The saturation field of the spin-3/2 Heisenberg bond-alternating chain with biquadratic exchange

Each cell n ∈ ℤ has spins aₙ and bₙ of length 3/2 (ħ = 1), and

H = H₀ − h Sᶻ_total, with H₀ = Σₙ [aₙ·bₙ + 0.5 bₙ·aₙ₊₁ − 0.1 (aₙ·bₙ)² − 0.05 (bₙ·aₙ₊₁)²].

Bracket h_sat, the least h at which the polarized state is a ground state.

Bounds and percentage ranges are rounded outwards (lower ends down, upper ends up). Excesses come from the printed numbers.

The polarized state has ⟨H₀⟩ = 9/4 + 0.5 × 9/4 − 0.1 × 81/16 − 0.05 × 81/16 = 837/320 per cell. A magnon (one spin lowered by a step) of momentum k costs an eigenvalue of h + T, where the Hermitian matrix T has

T_aa = −1.9125, T_bb = −1.9125, T_ab = 1.275 + 0.6375 e^(−ik).

With u = cos k, det(h + T) = h² − 3.825h − (2601/1600)u + 2601/1600. This is h(h − 3.825) at k = 0 and (h − 2.55)(h − 1.275) at k = π. Over all k, the largest root in h occurs at k = 0. Below it a magnon lowers the energy, so h_sat ≥ h₁ = 3.825, where det(h + T) = −(2601/1600)(u − 1).

N magnons that change H₀ by E prove h_sat ≥ −E/N. A site named twice is lowered twice. On Bloch sums of the magnon pairs a₁a₁, a₁b₁, b₁b₁ and b₁a₂ with momentum 0, H₀ changes by [[−4.275, 1.05√3, −0.45, 0.525√3], [1.05√3, −3.375, 1.05√3, 0], [−0.45, 1.05√3, −4.275, 0.525√3], [0.525√3, 0, 0.525√3, −3.6]], with lowest level at most −7.0220, so h_sat ≥ 3.5110, not yet above h₁. Each row below limits the span from the first magnon to the last, in sites ordered a₁, b₁, a₂, …, which cramps the larger N.

N | greatest span | states | momentum | mean span | h_sat ≥ | above h₁?
2 | 48 | 98 | 0 | 3.2 | 3.8430 | yes
3 | 24 | 650 | 0 | 8.8 | 3.8411 | yes
4 | 12 | 908 | 0 | 7.2 | 3.8221 | no
5 | 8 | 956 | 0 | 5.8 | 3.7356 | no
6 | 6 | 784 | 0 | 4.9 | 3.5363 | no

The two magnons favour a₁b₁ (11%), b₁a₂ (9.4%) and a₁a₁ (9.0%), with the rest spread over other configurations. A matrix-product state of bond dimension 16 has ⟨H₀⟩ ≤ 1.10952 and ⟨Sᶻ⟩ ≥ 2.60846 per cell, which gives h_sat ≥ (837/320 − 1.10952)/(3 − 2.60846) ≥ 3.8466.

From above, H is the sum of the translates of

K = a₁·b₁ + (1/2) b₁·a₂ − (1/10) (a₁·b₁)² − (1/20) (b₁·a₂)² − h[(1/2) (aᶻ₁ + aᶻ₂) + bᶻ₁],

whose polarized state lies below all its states with 1, 2, 3 and 4 magnons beyond h ≈ 4.183, 4.325, 4.016 and 3.449 respectively (no larger number needs more than the highest of these), so h_sat ≤ 4.325. Longer runs of sites, and added terms that cancel between translates, give these upper bounds:

best cluster tried of each length | equal shares | best terms added | excess over 3.8466 | time
a₁b₁a₂ | 4.325 | 3.907 | 1.6% | 0.1 s
a₁…b₂ | 4.479 | 3.889 | 1.1% | 0.2 s
a₁…a₃ | 4.506 | 3.878 | 0.82% | 2 s

So 3.8466 ≤ h_sat ≤ 3.878, which exceeds h₁ by 0.56 to 1.39%. The lower bound comes from the matrix-product state, and the upper from the row a₁…a₃, by separate certificates that are not printed.

With coupling g on (bₙ·aₙ₊₁)², and 2, 3 and 4 magnons kept within spans of only 32, 16 and 10 sites, which can understate or hide their binding:

g | h₁ | reached at | from 2 to 4 magnons | best upper bound on a₁…a₃
−0.025 | 3.9375 | k = 0 | not needed | 3.9376
−0.075 | 3.7125 | k = 0 | 3.7847 (N = 2) | 3.8378
−0.1 | 3.6 | k = 0 | 3.7456 (N = 2) | 3.8033
−0.15 | 3.375 | k = 0 | 3.7016 (N = 3) | 3.7872
−0.2 | 3.15 | k = 0 | 3.7222 (N = 3) | 3.8054